Be³⁺ beside a point charge of −3 at a separation of 1.5: finding a lower bound with a short, complete proof

An electron moves around two fixed point charges on the z axis: A, of charge 4, at z = −0.75, and B, of charge −3, at z = 0.75. Its distances are a from A and b from B. E is the ground-state energy. In atomic units, without the constant Coulomb energy between A and B,
  H = −∇²/2 + V, with V = 3/b − 4/a.
A large variational calculation gives E ≈ −6.01600 (computed), and the continuum starts at 0. The task is to prove a lower bound without a basis set, and to find an upper bound.

Use the prolate spheroidal coordinates λ = 2(a + b)/3 and μ = 2(a − b)/3, and let p = λ² − μ², so that λ ≥ 1, −1 ≤ μ ≤ 1 and V = 28μ/(3p) − 4λ/(3p). The lowest state is unique and has no nodes, so it is a function of λ and μ. With Δ = ∇²,
  |∇λ|² = 16(λ² − 1)/(9p), |∇μ|² = 16(1 − μ²)/(9p), ∇λ·∇μ = 0, Δλ = 32λ/(9p), Δμ = −32μ/(9p).

The local energy of φ = exp(−S) is
  W = Hφ/φ = V + ΔS/2 − |∇S|²/2.
For any state ψ of this form, integration by parts gives ⟨ψ|H − W|ψ⟩ = ∫|∇ψ − ψ∇φ/φ|²/2 ≥ 0, so E ≥ inf W (Barta's inequality). Here S must be finite inside the region. It may have cusps, but no kink across a surface, which would add a delta function to W. To be checked by hand, the proof must be short, so allow at most 20 terms in the numerator of W minus a constant, as one fraction in λ and μ. Limits are for ε → 0⁺. Proved bounds are rounded outwards, the window comes from the printed bounds, and its percentage is rounded up.

A beam search adds simple terms to S one at a time, within that limit, with constants sized from the variational calculation. At each step it keeps up to three forms of S, judged by their gap to the computed E and the length of the numerator, and in all it tries about 110. The steps below retrace the winning form, and show in hindsight that all but the last fall short of the final bound. Each new term is compared with others that are picked afterwards, from those that do clearly worse, or from the best few of those that are too long for the search.

Start with S = αλ + βμ, for which
  W = −8α²(λ² − 1)/(9p) − 8β²(1 − μ²)/(9p) + 4(4α − 3)λ/(9p) + 4(21 − 4β)μ/(9p).
A search over simple configurations finds a few that bound inf W from above.
  At λ = 1, μ = ε − 1 (at A), εW tends to C₁ = 8α/9 + 8β/9 − 16/3, which must not be negative.
  At λ = 1/ε + 1, μ = −0.5 (far away, on the side of A), W tends to W₁ = −8α²/9.
  At λ = 1, μ = −0.5 (between A and B, 0.38 from A), W is W₂ = −8β²/9 + 64α/27 + 32β/27 − 8.
So inf W ≤ 3W₁/5 + 2W₂/5 + 2C₁ = −8α²/15 − 16β²/45 + 368α/135 + 304β/135 − 208/15 = −8284/1215 − 8(9α − 23)²/1215 − 4(6β − 19)²/405. Whatever the coefficients, that is at most −6.81.

Some candidates for a term γf, with all the coefficients optimized (computed):
  f | terms in the numerator | best γ | inf W
  ln(1 + λ² − μ²) | 22 | 0.20 | −6.44
  λ² | 7 | no gain (meaning under about 1% of what is left to gain)
  μ/(0.5 + λ) | 17 | 0.80 | −6.29
  ln(1 + λ) | 8 | 0.68 | −6.11
  λμ² | 11 | no gain
The winning form has f = ln(1 + λ), for which Δf = 16/(9(λ² − μ²)), so that S = αλ + βμ + γ ln(1 + λ) and
  W = −8β²(1 − μ²)/(9p) + 4(4α − 3)λ/(9p) + 4(21 − 4β)μ/(9p) + 16γλ/(9p(1 + λ)) − 8γ(λ² − 1)/(9p(1 + λ)²) − 8(α + γ/(1 + λ))²(λ² − 1)/(9p).
A search over simple configurations finds a few that bound inf W from above.
  At λ = 1.4, μ = −0.75 (0.49 from A), W is W₁ = −1024α²/1677 − 2560αγ/5031 − 1400β²/5031 − 1600γ²/15093 + 8960α/5031 + 1600β/1677 + 3200γ/5031 − 10640/1677.
  At λ = 1, μ = −0.75 (between A and B, 0.19 from A), W is W₂ = −8β²/9 + 256α/63 + 64β/21 + 128γ/63 − 400/21.
  At λ = 1.1, μ = −1 (on the axis, 0.075 from A), W is W₃ = −8α²/9 − 160αγ/189 − 800γ²/3969 + 1760α/189 + 1600β/189 + 800γ/189 − 360/7.
So inf W ≤ 7W₁/10 + W₂/5 + W₃/10 = −12988α²/25155 − 46576αγ/105651 − 3124β²/8385 − 209360γ²/2218671 + 1579792α/528255 + 1121984β/528255 + 96208γ/75465 − 157228/11739, which is concave. Whatever the coefficients, that is at most −6.032.

Some candidates for a term δf, with all the coefficients optimized (computed):
  f | terms in the numerator | best δ | inf W
  λμ | 11 | no gain
  μ² | 12 | 0.11 | −6.032
  ln(2 − μ) | 16 | −1.9 | −6.023
  μ⁶ | 20 | 0.0086 | −6.066
  ln(1 + λ² − μ²) | 32 | −0.022 | −6.088
The winning form has f = ln(2 − μ), for which Δf = (32μ/(2 − μ) − 16(1 − μ²)/(2 − μ)²)/(9p), so that S = αλ + βμ + γ ln(1 + λ) + δ ln(2 − μ).
The optimum has α ≈ 2.60, β ≈ 2.43, γ ≈ 0.675 and δ ≈ −1.89. To leave room to round the coefficients, aim for E ≥ −6.024. No short proof of that is found, so settle for E ≥ −6.026.

Round the coefficients to fractions one at a time, optimizing the rest again. Repeat with larger denominators, and keep the shortest proof found. With S = 13λ/5 + 73μ/30 + 41 ln(1 + λ)/60 − 113 ln(2 − μ)/60,
  p(V + 6.026) = 3013λ²/500 − 4λ/3 + 28μ/3 − 3013μ²/500
  pΔS/2 = 208λ/45 + 164λ/(135(1 + λ)) − 82(λ² − 1)/(135(1 + λ)²) − 584μ/135 − 452μ/(135(2 − μ)) + 226(1 − μ²)/(135(2 − μ)²)
  p|∇S|²/2 = 8(13/5 + 41/(60(1 + λ)))²(λ² − 1)/9 + 8(1 − μ²)(73/30 + 113/(60(2 − μ)))²/9
The variables separate, as p(W + 6.026) = F + G with
  F = 148λ/45 + 3013λ²/500 + 164λ/(135(1 + λ)) − 82(λ² − 1)/(135(1 + λ)²) − 8(13/5 + 41/(60(1 + λ)))²(λ² − 1)/9
  G = 676μ/135 − 3013μ²/500 − 452μ/(135(2 − μ)) + 226(1 − μ²)/(135(2 − μ)²) − 8(1 − μ²)(73/30 + 113/(60(2 − μ)))²/9
Numerically, F is lowest near λ = 1.20, at 9.91817, and G near μ = −1.00, at −9.91736. As p > 0, it is enough to prove F ≥ 9.918 and G ≥ −9.918.
Clearing the denominators of F,
  N = 40500(1 + λ)(F − 9.918) = 11011 − 17329λ + 5973λ² + 693λ³
Put λ = 1 + w, with w ≥ 0. Then
  N = 348 − 3304w + 8052w² + 693w³
Rounding each coefficient down gives N ≥ Q, where
  Q = 348 − 3310w + 8050w² + 693w³
    Its terms come closest to cancelling near w = 0.2, so try simple squares, including some that are small there, and choose among them by linear programming:
    = 263(1 − 5w)² + 85(1 − 4w)² + 115w² + 693w³
Clearing the denominators of G,
  M = 40500(2 − μ)²(9.918 + G) = 34266 + 115884μ + 109157μ² − 3588μ³ − 30893μ⁴
Put μ = 1 − 2v, with 0 ≤ v ≤ 1. Then
  M = 224826 − 399724v − 347860v² + 1017280v³ − 494288v⁴ = 200(1 − v²)(35 + 18v)(5 − 6v)² + 4(1 − v)²(777 + 1675v³) + 4(1 − v)⁴(11650 + 30723v) + 118 + 28v³ + 80v⁴ + 8v⁵
In the final forms, every term is a product of squares and of factors that are nonnegative in the allowed ranges, so W ≥ −6.026 everywhere, and E ≥ −6.026.

For an upper bound, try ψ = P exp(−S), with S = αλ and P a polynomial. With the parameters optimized (computed), a constant polynomial gives −0.39476. Add up to three more terms, one at a time, for as long as each closes at least 5% of the gap to the computed E and leaves the working short.
For the first of them, 10 candidates are tried. The best, and a few of those that do clearly worse, would give:
  μ²: −0.39552
  λ²: −0.39483
  λμ: −3.32096
  μ: −3.43961
Keep μ.
The other nine are tried for the next term, and are listed in the same way:
  μ²: −5.20956
  λ²μ²: −4.85355
  μ⁴: −4.99751
  λμ²: −5.11086
Keep μ².
The other eight are tried for the next term, and are listed in the same way:
  λ³: −5.20957
  λ²μ²: −5.20956
  μ³: −5.86006
  λ: −5.20956
Keep μ³.

Take S = 11λ/4 and P = 1 − 4μ + 12μ² − 10μ³. By the variational principle E ≤ ⟨WP² + |∇P|²/2⟩/⟨P²⟩, where ⟨X⟩ is the mean of X with weight exp(−2S). Here
  W = V + ΔS/2 − |∇S|²/2 = (121 + 64λ + 168μ − 121λ²)/(18p)
  P² = 1 − 8μ + 40μ² − 116μ³ + 224μ⁴ − 240μ⁵ + 100μ⁶
  |∇P|²/2 = 32(4 − 48μ + 200μ² − 312μ³ + 21μ⁴ + 360μ⁵ − 225μ⁶)/(9p)
The volume element is proportional to λ² − μ², with μ from −1 to 1 and λ from 1 to ∞. Every integrand is then a polynomial times exp(−kλ), and the integrals Aₙ of λⁿ exp(−kλ) obey Aₙ = A₀ + nAₙ₋₁/k.
With the exact means, ⟨P²⟩ ≈ 48.81948 and ⟨WP² + |∇P|²/2⟩ ≈ −285.5720, which proves E ≤ −5.84955.

Together, −6.026 ≤ E ≤ −5.84955, a window of 0.17645. The continuum starts at 0, so the state is bound, and the window is at most 3.1% of its binding energy.